Binary alloy on the bcc lattice, with V₁, V₂, V₃ and W

The infinite bcc lattice consists of the integer points (x, y, z) with all three coordinates even or all odd, with metric R² = x² + y² + z². Each site has an occupation n = 0 or 1, and H = Σ V nᵢnⱼ + Σ W nᵢnⱼnₖ, counting each pair once, with couplings labelled by symmetry class. A solute atom has n = 1, and a host atom n = 0. W acts on every image of the triangle (0,0,0), (2,2,0), (1,1,1) (12 per site).

class | R² | example | pairs per site
1 | 3 | (0,0,0) to (1,1,1) | 4
2 | 4 | (0,0,0) to (2,0,0) | 3
3 | 8 | (0,0,0) to (2,2,0) | 6

Bound the least energy per site E₀ at each concentration θ from 0 to 1, for (V₁, V₂, V₃, W) = (3, −2, 1, −1), (8, −2, 1, 1), (−12, −6, 5, 2), (8, −4, 4, 1) and (6, −3, 4, −1).

With spatial averages θ = ⟨n⟩, P = ⟨nᵢnⱼ⟩ and T = ⟨nᵢnⱼnₖ⟩, the energy per site is E = 4V₁P₁ + 3V₂P₂ + 6V₃P₃ + 12WT. An inequality that holds in every state of a small cluster can be averaged over all the cluster's symmetry images. That makes it a linear constraint on these moments in any configuration, periodic or not. Below, a, b, c, … are the values on a cluster's sites, in order, and brackets give the classes of their pairs. Coexisting domains of two structures attain the chord between their points (θ, E). Kanamori's method proves a chord to be E₀ by writing E minus the chord as a sum of nonnegative terms.

For (3, −2, 1, −1), E = 12P₁ − 6P₂ + 6P₃ − 12T. A search of periodic cells suggests these structures, with moments (θ, P₁, P₂, P₃, T):
I: the pure host; (0, 0, 0, 0, 0); E = 0
II: solute atoms only where z ≡ 0 mod 3 (3-site cell, C11b order); (1/3, 0, 2/9, 1/9, 0); E = −2/3
III: the pure solute; (1, 1, 1, 1, 1); E = 0

On the triangle a (0,0,0), b (2,2,0), c (1,1,1) [ac, bc in class 1; abc in T], ⟨ac(1−b) + bc(1−a)⟩ = 2P₁ − 2T, so L₁ = P₁ − T ≥ 0.
On the tetrahedron a (0,0,0), b (2,0,0), c (0,2,0), d (0,0,2) [ab, ac, ad in class 2; bc, bd, cd in 3], the integer N = b+c+d−a has ⟨N⟩ = 2θ and ⟨N²⟩ = 4θ − 6P₂ + 6P₃, so N(N−1) ≥ 0 gives L₂ = θ − 3P₂ + 3P₃ ≥ 0.
Chord I–II is exact, as E + 2θ = 12L₁ + 2L₂ ≥ 0.
On (0,0,0), (2,0,0), (0,2,0) [ab, ac in 2; bc in 3], (b+c−a)(b+c−a−1) ≥ 0 gives L₃ = θ − 2P₂ + P₃ ≥ 0.
On the tetrahedron a (2,0,0), b (0,2,0), c (1,1,1), d (0,0,2) [ac, bc, cd in 1; ab, ad, bd in 3; abc, acd, bcd in T], L₄ = ⟨abd(1−c) + (1−a)(1−b)(1−c)(1−d)⟩ = 1 − 4θ + 3P₁ + 3P₃ − 3T ≥ 0.
Chord II–III is exact, as E − (θ − 1) = 9L₁ + 3L₃ + L₄ ≥ 0.

A linear program at fixed θ also bounds E₀, starting from the range that the one-site moment leaves each term alone (Fréchet's inequalities). The table gives its bound at the θ of II as larger clusters are admitted, and the gap there, relative to the 14/9 by which II beats a random arrangement with the same θ, which has E = 8/9.

θ | 1/3 | gap
each term alone (Fréchet) | −6 | 343%
plus L on ≤ 3 sites | −1 | 21%
plus L on ≤ 4 sites | −2/3 | 0

For (8, −2, 1, 1), E = 32P₁ − 6P₂ + 6P₃ + 12T. The candidates are:
I: θ = 0, E = 0
II: θ = 1/3, E = −2/3
IV: solute atoms only where x ≡ 0 mod 2 (2-site cell, B2 order); (1/2, 0, 1/2, 1/2, 0); E = 0
V: host atoms only where z ≡ 0 mod 3 (3-site cell, C11b order); (2/3, 1/3, 5/9, 4/9, 1/9); E = 34/3
VI: host atoms only where 2x + z ≡ 0 mod 5 (5-site cell, space group I4/m); (4/5, 3/5, 2/3, 3/5, 2/5); E = 118/5
III: θ = 1, E = 44

Chord I–II is exact, as E + 2θ = 2L₂ + 32P₁ + 12T ≥ 0.
On the rhombus a (1,−1,−1), b (0,0,0), c (2,0,0), d (1,1,1) [ab, ac, bd, cd in 1; bc in 2; ad in 3], N = a+b+c+d has ⟨N⟩ = 4θ and ⟨N²⟩ = 4θ + 8P₁ + 2P₂ + 2P₃, so (N−1)(N−2) ≥ 0 gives L₅ = 1 − 4θ + 4P₁ + P₂ + P₃ ≥ 0.
Chord II–IV is exact, as E − (4θ − 2) = 4L₃ + 2L₅ + 24P₁ + 12T ≥ 0.
On (0,0,0), (1,1,1) [in class 1], L₆ = ⟨(1−a)(1−b)⟩ = 1 − 2θ + P₁ ≥ 0.
On (0,0,0), (2,2,0), (1,1,1) [ac, bc in 1; ab in 3; abc in T], ⟨a(1−b)(1−c) + b(1−a)(1−c)⟩ = 2θ − 2P₁ − 2P₃ + 2T, so L₇ = θ − P₁ − P₃ + T ≥ 0.
On the sites of L₅, N = a+b+c+d has ⟨N⟩ = 4θ and ⟨N²⟩ = 4θ + 8P₁ + 2P₂ + 2P₃, so (N−2)(N−3) ≥ 0 gives L₈ = 3 − 8θ + 4P₁ + P₂ + P₃ ≥ 0.
Chord IV–V is exact, as E − (68θ − 34) = 8L₃ + 4L₆ + 12L₇ + 10L₈ ≥ 0.
On the sites of L₂, N = b+c+d−a has ⟨N⟩ = 2θ and ⟨N²⟩ = 4θ − 6P₂ + 6P₃, so (N−1)(N−2) ≥ 0 gives L₉ = 1 − θ − 3P₂ + 3P₃ ≥ 0.
On the centred tetrahedron a (0,0,0), b (2,2,0), c (1,1,1), d (2,0,2), e (0,2,2) [ac, bc, cd, ce in 1; ab, ad, ae, bd, be, de in 3], N = a+b+c+d+e has ⟨N⟩ = 5θ and ⟨N²⟩ = 5θ + 8P₁ + 12P₃, so (N−3)(N−4) ≥ 0 gives L₁₀ = 6 − 15θ + 4P₁ + 6P₃ ≥ 0.
Chord V–VI is exact, as E − (92θ − 50) = 36L₆ + 12L₇ + 2L₉ + 2L₁₀ ≥ 0.
On (0,0,0), (2,2,0) [in class 3], L₁₁ = ⟨(1−a)(1−b)⟩ = 1 − 2θ + P₃ ≥ 0.
Chord VI–III is exact, as E − (102θ − 58) = 44L₆ + 12L₇ + 2L₉ + 12L₁₁ ≥ 0.
The formation energies E − 44θ are −46/3 (II), −22 (IV), −18 (V) and −58/5 (VI).

For (−12, −6, 5, 2), E = −48P₁ − 18P₂ + 30P₃ + 24T. The candidates are:
I: θ = 0, E = 0
VII: solute atoms only where 5x − z ≡ 0, 2, 6, 20 mod 24 (12-site cell, space group Ibam); (1/3, 1/6, 1/6, 1/18, 1/18); E = −8
VIII: solute atoms only where z ≡ 0, 1 mod 4 (4-site cell, B11 order); (1/2, 1/4, 1/3, 1/6, 1/12); E = −11
IX: host atoms only where 5x − z ≡ 0, 2, 6, 20 mod 24 (12-site cell, space group Ibam); (2/3, 1/2, 1/2, 7/18, 1/3); E = −40/3
X: host atoms only at (0,0,0), (1,3,1), with periods (2,0,0), (0,4,0), (0,0,4) (8-site cell, space group Cmcm); (3/4, 9/16, 7/12, 1/2, 3/8); E = −27/2
III: θ = 1, E = −12

On (0,0,0), (2,2,0), (1,1,1) [ab in class 3; abc in T], L₁₂ = ⟨ab(1−c)⟩ = P₃ − T ≥ 0.
On the centred tetrahedron a (0,0,0), b (2,2,0), c (1,1,1), d (2,0,2), e (0,2,2), add these lines, whose means follow the arrows:
  3c → 3θ
  −2(ac + bc + cd + ce) → −8P₁
  abc + acd + ace + bcd + bce + cde → 6T
Over 2⁵ states the least sum is 0, so L₁₃ = 3θ − 8P₁ + 6T ≥ 0.
Chord I–VII is exact, as E + 24θ = 6L₂ + 12L₁₂ + 6L₁₃ ≥ 0.
On a (0,0,0), b (2,0,0), c (0,2,0), d (1,1,1), e (0,0,2) [ad, bd, cd, de in 1; ab, ac, ae in 2; bc, be, ce in 3], N = b+c+e−a−d has ⟨N⟩ = θ and ⟨N²⟩ = 5θ − 4P₁ − 6P₂ + 6P₃, so N(N−1) ≥ 0 gives L₁₄ = 2θ − 2P₁ − 3P₂ + 3P₃ ≥ 0.
On the sites of L₁₀, N = a+b−c+d+e has ⟨N⟩ = 3θ and ⟨N²⟩ = 5θ − 8P₁ + 12P₃, so (N−1)(N−2) ≥ 0 gives L₁₅ = 1 − 2θ − 4P₁ + 6P₃ ≥ 0.
Chord VII–VIII is exact, as E − (−18θ − 2) = 2L₂ + 4L₁₃ + 4L₁₄ + 2L₁₅ ≥ 0.
Chord VIII–IX is exact, as E − (−14θ − 4) = 2L₉ + 4L₁₃ + 4L₁₄ + 2L₁₅ ≥ 0.
On the sites of L₁, L₁₆ = ⟨c(1−a)(1−b)⟩ = θ − 2P₁ + T ≥ 0.
On the regular tetrahedron a (0,0,0), b (2,2,0), c (2,0,2), d (0,2,2) [all pairs in class 3], N = a+b+c+d has ⟨N⟩ = 4θ and ⟨N²⟩ = 4θ + 12P₃, so (N−2)(N−3) ≥ 0 gives L₁₇ = 3 − 8θ + 6P₃ ≥ 0.
Chord IX–X is exact, as E − (−2θ − 12) = 6L₉ + 24L₁₆ + 2L₁₇ ≥ 0.
Chord X–III is exact, as E − (6θ − 18) = 6L₉ + 12L₁₁ + 24L₁₆ ≥ 0.
The formation energies E + 12θ are −4 (VII), −5 (VIII), −16/3 (IX) and −9/2 (X). At θ = 1/2 the linear program's bound, with Fréchet's inequalities always kept, drops from −11 to −13 without L₁₃ and −45/4 without L₁₄. No other single L matters there.

For (8, −4, 4, 1), E = 32P₁ − 12P₂ + 24P₃ + 12T. The candidates are:
I: θ = 0, E = 0
XI: solute atoms only where 2x + z ≡ 0 mod 5 (5-site cell, space group I4/m); (1/5, 0, 1/15, 0, 0); E = −4/5
II: θ = 1/3, E = 0
IV: θ = 1/2, E = 6
V: θ = 2/3, E = 16
VI: θ = 4/5, E = 152/5
III: θ = 1, E = 56

Chord I–XI is exact, as E + 4θ = 4L₂ + 32P₁ + 12P₃ + 12T ≥ 0.
On the sites of L₁₀, N = a+b+c+d+e has ⟨N⟩ = 5θ and ⟨N²⟩ = 5θ + 8P₁ + 12P₃, so (N−1)(N−2) ≥ 0 gives L₁₈ = 1 − 5θ + 4P₁ + 6P₃ ≥ 0.
Chord XI–II is exact, as E − (6θ − 2) = 4L₂ + 2L₁₈ + 24P₁ + 12T ≥ 0.
On the sites of L₁₄, N = b+c+d+e−a has ⟨N⟩ = 3θ and ⟨N²⟩ = 5θ + 4P₁ − 6P₂ + 6P₃, so (N−1)(N−2) ≥ 0 gives L₁₉ = 1 − 2θ + 2P₁ − 3P₂ + 3P₃ ≥ 0.
On a (1,1,−1), b (0,0,0), c (2,0,0), d (0,2,0), e (1,−1,1), f (−1,1,1), g (1,1,1), k (0,0,2), add:
  −6(b + g) − 12(a + c + d + e + f + k) → −84θ
  6(ab + ac + ad + be + bf + ce + cg + df + dg + ek + fk + gk) → 72P₁
  6(ae + af + cd + ck + dk + ef) → 36P₃
  −3(acd + ace + adf + cek + dfk + efk) − 4(abe + abf + bef + cdg + cgk + dgk) → −42T
Over 2⁸ states the least sum is −24, so L₂₀ = 4 − 14θ + 12P₁ + 6P₃ − 7T ≥ 0.
Chord II–IV is exact, as E − (36θ − 12) = 4L₁₉ + 2L₂₀ + 26T ≥ 0.
On the sites of L₇, L₂₁ = ⟨(1−a)(1−b)(1−c)⟩ = 1 − 3θ + 2P₁ + P₃ − T ≥ 0.
On the sites of L₂₀, add:
  −(a + c + d + e + f + k) → −6θ
  −2(ab + be + bf + cg + dg + gk) → −12P₁
  −(ae + af + cd + ck + dk + ef) → −6P₃
  4(abe + abf + bef + cdg + cgk + dgk) + 3(acd + ace + adf + cek + dfk + efk) → 42T
Over 2⁸ states the least sum is −6, so L₂₂ = 1 − θ − 2P₁ − P₃ + 7T ≥ 0.
Chord IV–V is exact, as E − (60θ − 24) = 4L₁₉ + 16L₂₁ + 4L₂₂ ≥ 0.
Chord V–VI is exact, as E − (108θ − 56) = 40L₆ + 4L₉ + 2L₁₀ + 2L₁₃ ≥ 0.
Chord VI–III is exact, as E − (128θ − 72) = 44L₆ + 12L₇ + 4L₉ + 24L₁₁ ≥ 0.
The formation energies E − 56θ are −12 (XI), −56/3 (II), −22 (IV), −64/3 (V) and −72/5 (VI).

For (6, −3, 4, −1), E = 24P₁ − 9P₂ + 24P₃ − 12T. The candidates are:
I: θ = 0, E = 0
XI: θ = 1/5, E = −3/5
II: θ = 1/3, E = 2/3
XII: solute atoms only at (1,1,−1), (0,0,0), (0,0,2), (1,1,3), (3,1,3), (0,0,6), with periods (0,2,0), (4,0,0), (1,1,7) (14-site cell, space group C2/m); (3/7, 1/7, 11/42, 5/42, 1/42); E = 51/14
XIII: host atoms only at (1,1,−1), (0,0,0), (0,0,2), (1,1,3), (3,1,3), (0,0,6), with periods (0,2,0), (4,0,0), (1,1,7) (14-site cell, space group C2/m); (4/7, 2/7, 17/42, 11/42, 2/21); E = 117/14
XIV: host atoms only where 3x − z ≡ 0, 2 mod 12 (6-site cell, space group C2/m); (2/3, 5/12, 1/2, 7/18, 2/9); E = 73/6
X: θ = 3/4, E = 63/4
III: θ = 1, E = 27

Chord I–XI is exact, as E + 3θ = 12L₁ + 3L₂ + 12P₁ + 15P₃ ≥ 0.
Chord XI–II is exact, as E − ((19/2)θ − 5/2) = 12L₁ + 3L₂ + (5/2)L₁₈ + 2P₁ ≥ 0.
On the sites of L₁₃, add:
  −2(a + b + d + e) − 3c → −11θ
  2(ac + bc + cd + ce) → 8P₁
  ab + ad + ae + bd + be + de → 6P₃
  −(abc + acd + ace + bcd + bce + cde) → −6T
Over 2⁵ states the least sum is −3, so L₂₃ = 3 − 11θ + 8P₁ + 6P₃ − 6T ≥ 0.
On a (−1,−1,−1), b (1,1,−1), c (0,0,0), d (2,0,0), e (0,2,0), f (1,−1,1), g (−1,1,1), k (0,0,2), add:
  a + c − 2(b + d + e + f + g + k) → −10θ
  ac + bd + be + df + eg + fk + gk → 7P₁
  −(cd + ce + ck) → −3P₂
  2(de + dk + ek) + bf + bg + fg → 9P₃
  bk + dg + ef − (ad + ae + ak) → 0, in a further class 4, with R² = 11
Over 2⁸ states the least sum is −3, so L₂₄ = 3 − 10θ + 7P₁ − 3P₂ + 9P₃ ≥ 0.
Chord II–XII is exact, as E − ((125/4)θ − 39/4) = (1/2)L₄ + (5/2)L₁₉ + (7/4)L₂₃ + (1/2)L₂₄ ≥ 0.
On the sites of L₁₀, N = a+b+c+d+e has ⟨N⟩ = 5θ and ⟨N²⟩ = 5θ + 8P₁ + 12P₃, so (N−2)(N−3) ≥ 0 gives L₂₅ = 3 − 10θ + 4P₁ + 6P₃ ≥ 0.
Chord XII–XIII is exact, as E − (33θ − 21/2) = 3L₁₉ + 2L₂₃ + (1/2)L₂₅ ≥ 0.
On the sites of L₂₄, add:
  a + c − 3(b + d + e + f + g + k) → −16θ
  ac + bd + be + df + eg + fk + gk → 7P₁
  −(cd + ce + ck) → −3P₂
  2(de + dk + ek) + bf + bg + fg → 9P₃
  bk + dg + ef − (ad + ae + ak) → 0, in class 4
Over 2⁸ states the least sum is −6, so L₂₆ = 6 − 16θ + 7P₁ − 3P₂ + 9P₃ ≥ 0.
On a (1,1,−1), b (0,0,0), c (2,0,0), d (0,2,0), e (1,−1,1), f (−1,1,1), g (1,1,1), k (0,0,2), l (2,2,2), add:
  2g + b + l − 4(a + c + d + e + f + k) → −20θ
  ab + ac + ad + be + bf + ce + cg + df + dg + ek + fk + gk + gl → 13P₁
  −(bc + bd + bk) − 2(ag + eg + fg) → −9P₂
  3(ae + af + ef) + 2(cd + ck + dk) → 15P₃
  ak + cf + de − (al + el + fl) → 0, in class 4
  −(abe + abf + bef + cdg + cgk + dgk) → −6T
Over 2⁹ states the least sum is −8, so L₂₇ = 8 − 20θ + 13P₁ − 9P₂ + 15P₃ − 6T ≥ 0.
Chord XIII–XIV is not proved: E − (40θ − 759/52) = (23/52)L₁₇ + (105/26)L₂₁ + (9/26)L₂₃ + (3/52)L₂₆ + (51/52)L₂₇ ≥ 0 falls 5/52 short, at moments (8/13, 17/52, 23/52, 25/78, 5/39) for which no structure was found.
Chord XIV–X is exact, as E − (43θ − 33/2) = 3L₉ + (1/2)L₁₀ + 9L₂₁ + (1/2)L₂₃ ≥ 0.
Chord X–III is exact, as E − (45θ − 18) = 3L₉ + 3L₁₁ + 12L₂₁ ≥ 0.
The formation energies E − 27θ are −6 (XI), −25/3 (II), −111/14 (XII), −99/14 (XIII), −35/6 (XIV) and −9/2 (X).

The searches whose results were kept took 1 s, with candidate clusters and inequalities already listed.